Classical Heisenberg spins on the lattice of corner-sharing octahedra, with J₁, J₂, J₂′ and J₄

The infinite lattice of corner-sharing octahedra consists of the integer points (x, y, z) with exactly one odd coordinate, with metric R² = x² + y² + z². Each site has a classical unit vector S in three dimensions, and H = Σ J Sᵢ·Sⱼ, counting each pair once, with couplings labelled by symmetry class.

class | R² | example | pairs per site
1 | 2 | (1,0,0) to (0,1,0) | 4
2 | 4 | (0,1,0) to (2,1,0), ends share 2 class-1 neighbours | 2
2′ | 4 | (−1,0,0) to (1,0,0), ends share 4 class-1 neighbours | 1
4 | 8 | (−1,0,0) to (1,2,0), a site at its midpoint | 4

Bound the ground-state energy per site, E₀, for (J₁, J₂, J₂′, J₄) = (12, 10, 5, −13), (3, 2, 1, 1), (4, 2, 2, 1) and (8, 4, 4, 1).

Decimal bounds are rounded outwards (lower ones down, upper ones up). Gaps come from the printed bounds.

The Luttinger–Tisza method relaxes |S| = 1 on every site to ⟨|S|²⟩ = 1 on average. The energy is then a quadratic form in Fourier modes, so E₀ ≥ min λ(k), where λ is the lowest eigenvalue of Λ = ½ Σ J e^(ik·r), summed over the separations r from one sublattice to another. Here k·r = ux + vy + wz, and the sublattices are those of (0,0,1), (0,1,0) and (1,0,0). The nonzero upper entries are
Λ₁₁ = J₂(cos 2u + cos 2v) + J₂′ cos 2w + 2J₄(cos 2u cos 2w + cos 2v cos 2w)
Λ₁₂ = 2J₁ cos v cos w
Λ₁₃ = 2J₁ cos u cos w
Λ₂₂ = J₂(cos 2u + cos 2w) + J₂′ cos 2v + 2J₄(cos 2u cos 2v + cos 2v cos 2w)
Λ₂₃ = 2J₁ cos u cos v
Λ₃₃ = J₂(cos 2v + cos 2w) + J₂′ cos 2u + 2J₄(cos 2u cos 2v + cos 2u cos 2w)

Symmetric points of the zone, with some exact eigenvalues, are:
k₁ = (0°, 0°, 0°): 2J₂ + J₂′ + 4J₄ − 2J₁ (×2), 4J₁ + 2J₂ + J₂′ + 4J₄
k₂ = (90°, 0°, 0°): 2J₂ − J₂′ − 4J₄, J₂′ − 2J₁, 2J₁ + J₂′
k₃ = (90°, 90°, 0°): J₂′ − 2J₂ − 4J₄, −J₂′ (×2)
k₄ = (90°, 90°, 90°): 4J₄ − 2J₂ − J₂′ (×3)

For (12, 10, 5, −13), in terms of each class's mean C = ⟨Sᵢ·Sⱼ⟩, the energy per site is E = 48C₁ + 20C₂ + 5C₂′ − 52C₄ ≥ −125. A squared sum of the spins a, b, c, … of a cluster is never negative, and averaging it over the cluster's symmetry images constrains these means. Brackets give the classes of its pairs. Elaborate squares can do better than simple ones, but are listed only where they match the best bound from λ.
On the square a (−1,0,0), b (1,0,0), c (−1,2,0), d (1,2,0) [ac, bd in class 2; ab, cd in 2′; ad, bc in 4], ⟨|a + b − c − d|²⟩ = 4 − 4C₂ + 4C₂′ − 4C₄, so L₁ = 1 − C₂ + C₂′ − C₄ ≥ 0.
On the square a (1,0,0), b (0,1,0), c (2,1,0), d (1,2,0) [ab, ac, bd, cd in 1; ad, bc in 2], ⟨|a + b + c + d|²⟩ = 4 + 8C₁ + 4C₂, so L₂ = 1 + 2C₁ + C₂ ≥ 0. So E + 77 = 4L₁ + 24L₂ + (1 + C₂′) + 48(1 − C₄) ≥ 0.
In floating point, λ = −51, −19, −5, −77 at the symmetric points. The least found is −77, at k₄.
Collinear spins at azimuth k·r + φ on the site at r (one φ for each sublattice), with k = (90°, 90°, 90°), φ = (0°, 180°, 180°), all at polar angle 90° (as whenever none is given), have C = (0, −1, −1, 1) and E = −77. So E₀ = −77. Relative to the size of the upper bound, the gaps were 62% (bonds) and 0 (squares). The lower bound used only ⟨|S|²⟩ = 1, so it holds for every mode. The uniform mode has eigenvalue 21, so at magnetization M, E ≥ −77 + 98M², and a field h ≥ 196, which adds −hM, saturates the spins.

For (3, 2, 1, 1), E = 12C₁ + 4C₂ + C₂′ + 4C₄ ≥ −21.
On a (0,−1,0), b (2,−1,0), c (−1,0,0), d (1,0,0), e (0,1,0), f (2,1,0) [ac, ad, bd, ce, de, df in 1; ab, ef in 2; ae, bf, cd in 2′; af, be in 4; bc, cf in a further class 5, with R² = 10], ⟨|a + b − c + d + e + f|²⟩ = 6 + 4C₁ + 4C₂ + 2C₂′ + 4C₄ − 4C₅, so 3 + 2C₁ + 2C₂ + C₂′ + 2C₄ − 2C₅ ≥ 0. On a (−1,0,0), b (1,0,0), c (0,1,0), d (2,1,0), e (−1,2,0), f (1,2,0) [ac, bc, bd, ce, cf, df in 1; ae, bf, cd in 2; ab, ef in 2′; af, be in 4; ad, de in 5], ⟨|a + 2b + c + d + e + 2f|²⟩ = 12 + 20C₁ + 12C₂ + 8C₂′ + 8C₄ + 4C₅, so 3 + 5C₁ + 3C₂ + 2C₂′ + 2C₄ + C₅ ≥ 0. Adding these two with weights 1 and 2 cancels C₅ and leaves L₃ = 9 + 12C₁ + 8C₂ + 5C₂′ + 6C₄ ≥ 0.
On the regular tetrahedron a (−1,0,0), b (1,2,0), c (1,0,2), d (−1,2,2) [ab, ac, bd, cd in 4; ad, bc in a further class 4′, with R² = 8], ⟨|a + b + c + d|²⟩ = 4 + 8C₄ + 4C₄′, so 1 + 2C₄ + C₄′ ≥ 0. On the octahedron a (1,0,0), b (0,1,0), c (0,0,1), d (2,2,1), e (2,1,2), f (1,2,2) [ab, ac, bc, de, df, ef in 1; ad, ae, bd, bf, ce, cf in a further class 3, with R² = 6; af, be, cd in 4′], ⟨|a + b + c − d − e − f|²⟩ = 6 + 12C₁ − 12C₃ − 6C₄′, so 1 + 2C₁ − 2C₃ − C₄′ ≥ 0. On a (1,0,0), b (0,1,0), c (2,1,0), d (1,2,0), e (0,0,1), f (2,0,1), g (1,0,2) [ab, ac, ae, af, bd, be, cd, cf, eg, fg in 1; ad, ag, bc, ef in 2; bf, bg, ce, cg, de, df in 3; dg in 4′], ⟨|2a + b + c + d + e + f + g|²⟩ = 10 + 28C₁ + 12C₂ + 12C₃ + 2C₄′, so 5 + 14C₁ + 6C₂ + 6C₃ + C₄′ ≥ 0. Adding these three with weights 2, 3 and 1 cancels C₃ and C₄′ and leaves 10 + 20C₁ + 6C₂ + 4C₄ ≥ 0, or L₄ = 5 + 10C₁ + 3C₂ + 2C₄ ≥ 0.
On the regular tetrahedron a (−1,0,0), b (1,2,0), c (1,0,2), d (−1,2,2) [ab, ac, bd, cd in 4; ad, bc in 4′], ⟨|a + b + c + d|²⟩ = 4 + 8C₄ + 4C₄′, so 1 + 2C₄ + C₄′ ≥ 0. On the octahedron a (1,0,0), b (0,1,0), c (0,0,1), d (2,2,1), e (2,1,2), f (1,2,2) [ab, ac, bc, de, df, ef in 1; ad, ae, bd, bf, ce, cf in 3; af, be, cd in 4′], ⟨|a + b + c − d − e − f|²⟩ = 6 + 12C₁ − 12C₃ − 6C₄′, so 1 + 2C₁ − 2C₃ − C₄′ ≥ 0. On a (0,0,−1), b (1,0,0), c (0,1,0), d (2,1,0), e (1,2,0), f (2,0,1), g (0,2,1) [ab, ac, bc, bd, bf, ce, cg, de, df, eg in 1; be, cd in 2; ad, ae, bg, cf, dg, ef in 3; af, ag in 4; fg in 4′], ⟨|2a + b + c + d + e + f + g|²⟩ = 10 + 24C₁ + 4C₂ + 8C₄ + 16C₃ + 2C₄′, so 5 + 12C₁ + 2C₂ + 4C₄ + 8C₃ + C₄′ ≥ 0. Adding these three with weights 3, 4 and 1 cancels C₃ and C₄′ and leaves 12 + 20C₁ + 2C₂ + 10C₄ ≥ 0, or L₅ = 6 + 10C₁ + C₂ + 5C₄ ≥ 0. So E + 7 = (4/5)L₂ + (1/5)L₃ + (2/5)L₄ + (2/5)L₅ ≥ 0.
Here λ = 3, −5, −7, −1 at the symmetric points. The least found is −7, at k₃.
Coplanar spins with k = (70.3°, 70.3°, 0°), φ = (0°, 180°, 180°) have C = (−0.186852, −0.181822, −0.181822, −0.316117) and E ≤ −4.4158. Noncoplanar spins with periods (2,2,2), (2,−2,2), (−2,2,2), pointing along [0,0,−1] at (1,0,0), (3,0,0); [0,1,0] at (0,1,0), (0,3,0); [1,0,0] at (0,0,1), (0,0,3); [0,−1,0] at (2,1,0), (0,1,2); [0,0,1] at (1,2,0), (1,0,2); [−1,0,0] at (2,0,1), (0,2,1), have C = (0, −1, 1, −1) and E = −7. So E₀ = −7. The gaps were 200% (bonds) and 0 (squares).

For (4, 2, 2, 1), E = 16C₁ + 4C₂ + 2C₂′ + 4C₄ ≥ −26.
On the regular octahedron a (0,0,−1), b (0,−1,0), c (−1,0,0), d (1,0,0), e (0,1,0), f (0,0,1) [ab, ac, ad, ae, bc, bd, bf, ce, cf, de, df, ef in 1; af, be, cd in 2′], ⟨|a + b + c + d + e + f|²⟩ = 6 + 24C₁ + 6C₂′, so L₆ = 1 + 4C₁ + C₂′ ≥ 0.
On the centred square a (0,−1,0), b (2,−1,0), c (1,0,0), d (0,1,0), e (2,1,0) [ac, bc, cd, ce in 1; ab, de in 2; ad, be in 2′; ae, bd in 4], L₇ = ⟨|a + b + c + d + e|²⟩ = 5 + 8C₁ + 4C₂ + 4C₂′ + 4C₄ ≥ 0. So E + 148/19 = (16/19)L₄ + (4/19)L₅ + (14/19)L₆ + (6/19)L₇ ≥ 0.
Here λ = 2, −6, −6, −2 at the symmetric points. The least found is −6.8082, at k = (90°, 53.8°, 0°). A grid of N steps along each reciprocal period misses at most B(2π/N)²/8, where B sums bounds on Λ's second derivatives in those phases. With B = 30, the grids N = 8, 64, 8192 (refined only where needed, in interval arithmetic) have the least λ = −6.7446, −6.8080, −6.80816, and so prove E₀ ≥ −9.1, −6.845, −6.8082, in 3 s. The eigenvector there would need |S|² = (1.90, 1.10, 0) on the sublattices.
Coplanar spins with k = (68.8°, 68.8°, 0°), φ = (0°, 180°, 180°) have C = (−0.197492, −0.158970, −0.158970, −0.310531) and E ≤ −5.3558. Coplanar spins with periods (2,2,2), (2,−2,2), (−2,2,2), pointing along [0,0,1] at (1,0,0), (0,1,0), (3,0,0), (0,3,0); [1,0,0] at (0,0,1), (0,0,3); [0,0,−1] at (2,1,0), (1,2,0), (1,0,2), (0,1,2); [−1,0,0] at (2,0,1), (0,2,1), have C = (0, −1, 1, −1) and E = −6. So −6.8082 ≤ E₀ ≤ −6. The gaps were 333% (bonds), 30% (squares) and 13% (Luttinger–Tisza).

For (8, 4, 4, 1), E = 32C₁ + 8C₂ + 4C₂′ + 4C₄ ≥ −48. Better, E + 41/3 = (8/3)L₂ + (4/3)L₄ + (8/3)L₆ + (1/3)L₇ ≥ 0.
Here λ = 0, −12, −8, −8 at the symmetric points. The least found is −25/2, at k = (90°, 30°, 30°). With B = 48, the grids N = 8, 64, 8192 have the least λ = −12.4142, −12.4988, −25/2, and so prove E₀ ≥ −16.2, −12.557, −12.5001, in 4 s. The eigenvector there would need |S|² = (3/2, 3/2, 0) on the sublattices.
Coplanar spins with k = (112°, 16.3°, 68°), φ = (0°, 180°, 180°) have C = (−0.192923, −0.198742, −0.198742, −0.231523) and E ≤ −9.4845. Noncoplanar spins, optimized in the 24-site cell with periods (4,0,0), (0,4,0), (0,0,4) (directions not listed), have C = (−1/2, 0, 1, 0) and E = −12. So −12.5001 ≤ E₀ ≤ −12. The gaps were 300% (bonds), 14% (squares) and 4.2% (Luttinger–Tisza).